A spin glass with local fields on the checkerboard lattice, repeating every 18 sites

The infinite checkerboard lattice consists of the integer points (x, y) with x + y odd, with metric R² = x² + y². Only symmetries that also keep the grid of points with x and y both even count. Spins σ = ±1 have H = −Σ J σσ′ − Σ η σ, with bonds on the pairs at R² = 2 and those at 4 with a grid point at their midpoint. The couplings have periods (6,0) and (0,6). A cell's sites are a (1,0), b (3,0), c (5,0), d (0,1), e (2,1), f (4,1), g (1,2), h (3,2), i (5,2), j (0,3), k (2,3), l (4,3), m (1,4), n (3,4), o (5,4), p (0,5), q (2,5), r (4,5). Two letters name a bond, which may cross into the next cell. Unless listed, J = 1 and η = 0.

Sample 1: J = −1 on bc, hk, il, jm, jo, jp, km, mo, no, nq; η = −1 on m; η = 1 on d, i; η = −2 on e, f, n, p; η = 2 on a, b, c.
Sample 2: J = −1 on ad, ap, cf, dj, fr, hk; η = −1 on h, l; η = 1 on d, f, o, r; η = −2 on n.
Sample 3: J = −1 on ad, bc, cr, eq, fh, jo, kq, nq; η = −1 on g, h, m; η = 1 on c, l; η = 2 on b.
Sample 4: J = −1 on ad, dp, eh, gk, ij, il, jo, op; η = −1 on p; η = −2 on c, d, j, l; η = 2 on e.

Bound each sample's ground-state energy per cell, E₀, over all configurations of the infinite lattice.

Per cell, E = −S + 2W, where S is the sum of the strengths |J| and |η|, and W is that sum over the broken (positive) terms. A loop with a negative product of J, or a path [a…b] with a negative product of J and its two end fields, must break one of these terms. If such loops and paths are weighted so that those through each term add to at most its strength, their total weight is at most W. Those tried here repeat no letter, paths have at most 6 terms, and loops must close in the infinite lattice.

Sample 1 has S = 71. Its shortest candidates have 3 terms ([ae], [ap], [bc], [be], [bf], [cf], [cp], [dp], [fi], bcf, bcr, ehk, fil, ghk, hil, jmo, kmn, kmq, knq, lno, mnq, mop, nor), and the best weights give W ≥ 13. Breaking ae, bc, be, hk, il, km, mo, no, nq, f, p in every cell (a single letter is a field) would pay for these, but gives [apm] no break. Allowing up to 4, 5 terms (75, 286 candidates) gives 15, 16.
The certificate puts weight 1 on ehk, hil, kmn, mop, [ae], [be], [cf], bqnr, bcrf, lnor, [adp], [bap], fijol, gjmqk, [cpjd], [fhgi]. So E₀ ≥ −71 + 2·16 = −39.
Setting σ = −1 only on m, n breaks bc, hk, il, jo, jp, kn, ln, mp, mq, nr, e, f, p, so W = 16 and E₀ = −39. The shortest loops and paths proved 81% of W. A ground state can break terms with spare strength only at zero density, and here these are ac, aq, cd, dg, di, eg, eq, m, n.

Sample 2 has S = 62. Its shortest candidates have 3 terms ([fh], [fl], [fr], [lo], [lr], [no], [nr], acd, acp, bcf, bfr, dgj, dij, ehk, ghk), and the best weights give W ≥ 7. Breaking ac, bf, dj, hk, f, o, r in every cell would pay for these, but gives adge no break. Allowing up to 4, 5 terms (51, 164 candidates) gives 9, 10.
The certificate puts weight 1 on acd, bfr, dgj, ghk, [fl], [nr], [no], apmq, [dih], bcfhe. So E₀ ≥ −62 + 2·10 = −42.
Setting σ = +1 on the whole cell breaks ad, ap, cf, dj, fr, hk, h, l, n, so W = 10 and E₀ = −42. The shortest loops and paths proved 70% of W.

Sample 3 has S = 61. Its shortest candidates have 3 terms ([bc], [hl], acd, adp, aeq, bcf, beq, cfr, fhi, fhl, jmo, jop, kmq, mnq), and the best weights give W ≥ 8. Breaking ad, bc, cf, eq, fh, hl, jo, mq in every cell would pay for these, but gives bqnr no break. Allowing up to 4 terms (43 candidates) gives 11.
The certificate puts weight 1 on adp, aeq, bcf, fhl, jmo, kmq, bqnr, cpor, [beh], [cdg], [lnm]. So E₀ ≥ −61 + 2·11 = −39.
Setting σ = +1 on the whole cell breaks ad, bc, cr, eq, fh, jo, kq, nq, g, h, m, so W = 11 and E₀ = −39. The shortest loops and paths proved 73% of W. Strength is spare on ab, ac, di, dj, eg, ek, fi, fr, gh, gi, gj, gk, hi, hk, ij, il, jp, kn, lo, lr, mp, no, b.

Sample 4 has S = 65. Its shortest candidates have 3 terms ([dp], acd, cdp, dij, egh, egk, ehk, fil, ghk, gij, hil, jmo, mop), and the best weights give W ≥ 7. Breaking cd, eg, hk, ij, il, mo, p in every cell would pay for these, but gives behf no break. Allowing up to 4 terms (41 candidates) gives 10.
The certificate puts weight 1 on acd, dij, ehk, fil, mop, [dp], gjmk, [cbe], [dge], [jol]. So E₀ ≥ −65 + 2·10 = −45.
Setting σ = −1 on the whole cell breaks ad, dp, eh, gk, ij, il, jo, op, e, so W = 10 and E₀ = −45. The shortest loops and paths proved 70% of W.

All this took 2 s.